Density-matrix bounds for PO₂⁻ as O1–P–O2 bends, (6e, 6o)

The model geometry is C2v, with these bond lengths in Å: each P–O 1.52. Angle: O1–P–O2 118°. From there the angle O1–P–O2 is set to θ = 90°, 105°, 120°, 135°, 150°, 165° and 180°. At each point H is the Coulomb Hamiltonian of 6 electrons in the 6 natural orbitals of a ¹A₁ CASSCF/cc-pVDZ solution, with 13 inner orbitals (7 a₁, 2 b₁, 4 b₂) kept full. This finite model is defined by its integrals in double precision, and its lower bounds say nothing about the continuum.

Orbitals at 120° (C2v labels; main atomic weights; outer means beyond the valence shells):
1 (a₁): σ(P–O); O 2p 59%, P 3p 31%
2 (b₂): σ(P–O); O 2p 87%
3 (a₂): nonbonding π; O 2p 98%
4 (b₁): π*(P–O); P 3p 56%, O 2p 36%
5 (a₁): σ*(P–O); P 3p 38%, O 2p 25%, non-valence 11%
6 (b₂): partly outer O p

E(θ) is H's lowest singlet eigenvalue, in millihartree (mEh) from −490.493 hartree. The correlation energy will mean its depth below the restricted Hartree–Fock solution of H that is reached from Φ, the closed-shell determinant of these orbitals with most weight in that state. How do the lower bounds hold up along this path, and do MP2 or coupled cluster fall below them?

Energy bounds are rounded outwards (lower ones down, upper ones up), and MP2, CCSD and CCSD(T) energies towards E. The bounds' gaps, and the percentages that follow, come from the printed numbers.

⟨H⟩ is linear in the one- and two-electron density matrices (the moments), so its minimum under conditions that every state obeys is a lower bound, here certified in interval arithmetic. The minimizing moments are called the optimum. With annihilators a, occupations n = a†a and their total N, ⟨B†B⟩ ≥ 0 for any linear combination B of monomials aa (D), a†a† (Q) or a†a (G). For aaa (T1) or a†aa (T2), the three-electron terms cancel in ⟨B†B + BB†⟩ ≥ 0. The moments are spin-invariant, and obey the sum rules ⟨X(N − 6)⟩ = ⟨XS_z⟩ = 0 for X = 1 or a†a.

Full CI gives the trial state Ψ (¹A₁), which is numerically exact, so the gaps below are the lower bounds' own slack.
θ | natural occupations | weight of Φ | correlation energy | E ≤
90° | 1.98 1.97 1.95 0.05 0.03 0.02 | 0.95 | 78.7 | −19.972
105° | 1.98 1.98 1.95 0.05 0.02 0.02 | 0.96 | 74.7 | −64.595
120° | 1.99 1.97 1.96 0.04 0.03 0.01 | 0.96 | 74.6 | −74.717
135° | 1.98 1.96 1.96 0.05 0.04 0.01 | 0.95 | 78.4 | −60.169
150° | 1.98 1.96 1.95 0.06 0.05 0.01 | 0.94 | 84.1 | −26.208
165° | 1.97 1.95 1.94 0.07 0.05 0.01 | 0.93 | 90.9 | 17.326
180° | 1.97 1.94 1.93 0.08 0.06 0.01 | 0.93 | 93.6 | 42.569

Lower bounds, with each gap as a share of the correlation energy:
θ | DQ | DQG | DQG+T1 | DQG+T1+T2
90° | −223 (258%) | −23.77 (4.8%) | −21.501 (1.9%) | −20.315 (0.44%)
105° | −289 (300%) | −67.57 (4.0%) | −65.761 (1.6%) | −64.848 (0.34%)
120° | −263.1 (253%) | −78.37 (4.9%) | −76.148 (1.9%) | −74.961 (0.33%)
135° | −263 (259%) | −64.27 (5.2%) | −61.830 (2.1%) | −60.460 (0.37%)
150° | −251 (267%) | −30.84 (5.5%) | −28.208 (2.4%) | −26.570 (0.43%)
165° | −243 (286%) | 12.02 (5.8%) | 14.82 (2.8%) | 16.869 (0.50%)
180° | −250 (313%) | 37.10 (5.8%) | 39.82 (2.9%) | 42.059 (0.54%)
mean seconds | 0.02 | 0.05 | 0.08 | 0.3

Next is the DQG optimum, uncertified. An eigenvalue is the least value of a condition's mean square over B with coefficients of norm 1 (– if above −10⁻⁵).
θ | DQG gap | largest difference from Ψ's occupations | T1 eigenvalue | T2 eigenvalue | gap closed by T1
90° | 3.798 | 0.0043 | −0.0034 | −0.0054 | 60%
105° | 2.975 | 0.0030 | −0.0027 | −0.0039 | 61%
120° | 3.653 | 0.0054 | −0.0035 | −0.0050 | 61%
135° | 4.101 | 0.0063 | −0.0045 | −0.0065 | 59%
150° | 4.632 | 0.0065 | −0.0052 | −0.0077 | 57%
165° | 5.306 | 0.0074 | −0.0060 | −0.0092 | 53%
180° | 5.469 | 0.0079 | −0.0057 | −0.0097 | 50%

At 120°, Ψ has the leading weights |222000⟩ 0.957, |220200⟩ 0.014, |211110⟩ 0.013 (digits are occupations of that point's natural orbitals, in order). The DQG optimum violates T2, for example on orbitals 3 [nonbonding π], 4 [π*(P–O)] and 5 [σ*(P–O)]. For B = a†₅↑a₄↑a₃↑ (braces are anticommutators), {B†, B} = n₃↑n₄↑(1−n₅↑) + (1−n₃↑)(1−n₄↑)n₅↑ = n₅↑ + n₃↑n₄↑ − n₃↑n₅↑ − n₄↑n₅↑ has the mean 0.0006 in Ψ, but −0.0008 in that optimum. Alone, this inequality gives E ≥ −78.30, closing 1.9% of the gap.

That optimum also violates T1, for example on orbitals 2 [σ(P–O)], 5 [σ*(P–O)] and 6 [partly outer O p]. For B = a₆↑a₅↑a₂↑, {B†, B} = n₂↑n₅↑n₆↑ + (1−n₂↑)(1−n₅↑)(1−n₆↑) = 1 − n₂↑ − n₅↑ − n₆↑ + n₂↑n₅↑ + n₂↑n₆↑ + n₅↑n₆↑ has the mean 0.0002 in Ψ, but −0.0007 in that optimum. Alone, this inequality gives E ≥ −78.31, closing 1.6% of the gap.

At 180°, where the DQG gap is largest in mEh, Ψ has the leading weights |222000⟩ 0.926, |211110⟩ 0.025, |220200⟩ 0.014. The DQG optimum violates T2, for example on orbitals 2 [nonbonding π] and 4, 5 [π*(P–O)]. Take B₁ = a†₄↓a₅↓a₂↑ and B₂ = a†₄↓a₅↑a₂↓.
rounded mean of | Ψ | DQG
{B₁†, B₁} = n₂↑(1−n₄↓)n₅↓ + (1−n₂↑)n₄↓(1−n₅↓) = n₄↓ − n₂↑n₄↓ + n₂↑n₅↓ − n₄↓n₅↓ | 0.0167 | 0.0187
{B₂†, B₂} = n₂↓(1−n₄↓)n₅↑ + (1−n₂↓)n₄↓(1−n₅↑) | 0.0110 | 0.0072
{B₁†, B₂} = [(1−n₄↓) + n₄↓]a†₂↑a†₅↓a₅↑a₂↓ = a†₂↑a†₅↓a₅↑a₂↓ | −0.0132 | −0.0150
In the last column the cross term's size exceeds the Cauchy–Schwarz limit √(0.0187×0.0072) = 0.0116. For B = B₁ + B₂, ⟨B†B + BB†⟩ = 0.0187 + 0.0072 − 2×0.0150 = −0.0041, against 0.0013 in Ψ. Alone, this 2×2 block gives E ≥ 37.37, closing 4.9% of the gap.

That optimum also violates T1, for example on orbitals 2, 3 [nonbonding π] and 5 [π*(P–O)]. Take B₁ = a₅↓a₃↑a₂↑ and B₂ = a₅↑a₃↓a₂↑.
rounded mean of | Ψ | DQG
{B₁†, B₁} = n₂↑n₃↑n₅↓ + (1−n₂↑)(1−n₃↑)(1−n₅↓) = 1 − n₂↑ − n₃↑ − n₅↓ + n₂↑n₃↑ + n₂↑n₅↓ + n₃↑n₅↓ | 0.0108 | 0.0078
{B₂†, B₂} = n₂↑n₃↓n₅↑ + (1−n₂↑)(1−n₃↓)(1−n₅↑) | 0.0008 | −0.0008
{B₁†, B₂} = [n₂↑ + (1−n₂↑)]a†₃↑a†₅↓a₅↑a₃↓ = a†₃↑a†₅↓a₅↑a₃↓ | 0.0025 | 0.0054
The last column's −0.0008 for B₂ is already impossible, and the cross term makes it worse. For B = B₁ − 2B₂, ⟨B†B + BB†⟩ = 0.0078 − 4×0.0008 − 4×0.0054 = −0.0170, against 0.0040 in Ψ. Alone, this 2×2 block gives E ≥ 37.16, closing 1.1% of the gap.

MP2, CCSD (iterated from the CISD amplitudes) and CCSD(T) are floating-point values for the same H, on the restricted Hartree–Fock solution that Φ relaxes to.
θ | HOMO–LUMO gap (hartree) | MP2 | CCSD | CCSD(T)
90° | 0.67 | −6.1 | −19.36 | −19.65
105° | 0.70 | −54.3 | −64.19 | −64.30
120° | 0.70 | −62.5 | −73.93 | −74.41
135° | 0.70 | −46.9 | −59.01 | −59.78
150° | 0.69 | −11.7 | −24.55 | −25.70
165° | 0.67 | 32.9 | 19.7 | 18.01
180° | 0.65 | 57.8 | 45.4 | 43.36
All the values shown lie above the upper bounds, and so above E.

One point's lower bound and another's upper bound enclose E(180°) − E(120°), which the trial energies put at 117.286.
conditions | at least | at most | width over that
DQG | 37.10 − (−74.717) = 111.817 | 42.569 − (−78.37) = 120.939 | 7.8%
DQG+T1 | 39.82 − (−74.717) = 114.537 | 42.569 − (−76.148) = 118.717 | 3.6%
DQG+T1+T2 | 42.059 − (−74.717) = 116.776 | 42.569 − (−74.961) = 117.53 | 0.64%
DQG proves that 120° is the lowest of these points in this orbital space, whereas DQ cannot rule out 90°, 105°, 135°, 150°, 165° or 180°.